Sums of squares for the ANNNI chain

Each site n ∈ ℤ has a spin ½, with Pauli matrices Xₙ, Yₙ, Zₙ, and

H = Σₙ [−XₙXₙ₊₁ + 0.25 XₙXₙ₊₂ − 0.5 Zₙ].

Bound the ground-state energy per site, e, by writing H as a constant plus squares.

Bounds are rounded outwards (lower ones down, upper ones up). Gaps come from the printed numbers.

Term by term, e ≥ −1.75. Anticommuting terms do better: (−X₁X₂ − 0.5Z₁)² = 1.25, which leaves 0.25X₁X₃, so e ≥ −√1.25 − 0.25 ≥ −1.369.

A square A†A has a nonnegative mean, and a Pauli string's lies in [−1, 1]. Write ≃ for equality once summed over translates.
A = 2 − Z₂ − X₁X₂ − X₂X₃ has A†A = 7 − 4Z₂ − 4X₁X₂ − 4X₂X₃ + 2X₁X₃ ≃ 7 − 4Z₁ − 8X₁X₂ + 2X₁X₃.
The summand of H is then ≃ 0.125 A†A − 0.875, so e ≥ −0.875.

A better choice:
B = 11 − 11Z₃ − 7X₂X₃ + 7iY₃X₄ − X₁X₃ has B†B = 341 − 242Z₃ + 14X₁X₂ − 154X₂X₃ − 154X₃X₄ − 22X₁X₃ + 98X₂Z₃X₄ + 14X₁Z₃X₄ ≃ 341 − 242Z₁ − 294X₁X₂ − 22X₁X₃ + 98X₁Z₂X₃ + 14X₁Z₃X₄.
C = 10 − 6Z₂ − 6X₁X₂ − 7X₂X₃ + 4X₁X₃ has C†C = 237 − 120Z₂ − 176X₁X₂ − 188X₂X₃ + 164X₁X₃ − 48X₁Z₂X₃ ≃ 237 − 120Z₁ − 364X₁X₂ + 164X₁X₃ − 48X₁Z₂X₃.
D = 4 − 2Z₁ − X₁X₂ − iY₃X₄ − 3X₁X₃ has D†D = 31 − 16Z₁ − 8X₁X₂ + 6X₂X₃ − 24X₁X₃ − 6X₁Z₃X₄ ≃ 31 − 16Z₁ − 2X₁X₂ − 24X₁X₃ − 6X₁Z₃X₄.
The summand of H is then ≃ 0.00096 B†B + 0.00196 C†C + 0.0021 D†D − 0.85698 + 0.00112 Z₁ − 0.00012 X₁X₂ + 0.00008 X₁X₃ − 0.00084 X₁Z₃X₄, so e ≥ −0.85698 − 0.00112 − 0.00012 − 0.00008 − 0.00084 = −0.85914.

Matrix-product states of bond dimension χ give e ≤ −0.8421 (χ = 2) and −0.8422 (χ = 4 to 32). From its unrounded means, the best has ⟨B†B⟩ = 4.4, ⟨C†C⟩ = 2.23 and ⟨D†D⟩ = 2.8. With their weights these contribute 0.0042 + 0.0044 + 0.0059 = 0.0145 to its excess of about 0.0169 over −0.85914, and the leftover strings the rest. The best product state found has −0.83333, which puts the correlation energy at about 0.00887. Gaps to −0.8422 below are fractions of that.

A semidefinite program finds the best squares built from all strings, of limited length, in a window of sites, with leftover terms of H bounded by their size:

most factors | most sites spanned | window | strings | e ≥ | gap | time
1 | 1 | 4 | 13 | −0.87501 | 370% | 0.02 s
1 | 1 | 12 | 37 | −0.875 | 370% | 0.03 s
2 | 2 | 4 | 40 | −0.854 | 133% | 0.03 s
2 | 2 | 10 | 112 | −0.8513 | 103% | 0.2 s
2 | 3 | 6 | 100 | −0.8465 | 48% | 0.1 s
3 | 3 | 4 | 112 | −0.8518 | 108% | 0.09 s
3 | 3 | 6 | 208 | −0.8465 | 48% | 0.6 s
2 | 3 | 10 | 184 | −0.8442 | 23% | 0.5 s
3 | 3 | 8 | 304 | −0.8445 | 26% | 4 s
3 | 4 | 6 | 397 | −0.8465 | 48% | 3 s

So −0.8442 ≤ e ≤ −0.8422. The lower bound comes from the row (2, 3, 10), by a separate certificate that is not printed. The row (2, 3, 10) falls from −0.8442 to −0.8476 when the squares may not use XₙXₙ₊₁ anywhere, −0.8473 without XₙXₙ₊₂, −0.8448 without YₙYₙ₊₁, −0.8448 without YₙXₙ₊₁, −0.8448 without XₙYₙ₊₁, −0.8445 without ZₙZₙ₊₁, −0.8444 without Zₙ and −0.8443 without the identity. Other strings, which it uses no more than these, were not tested.

uncertified mean | best row's optimum | trial state
XₙXₙ₊₁ | 0.808 | 0.821
XₙXₙ₊₂ | 0.741 | 0.763
Zₙ | 0.443 | 0.424
XₙZₙ₊₁Xₙ₊₂ | 0.201 | 0.212
XₙZₙ₊₂Xₙ₊₃ | 0.232 | 0.240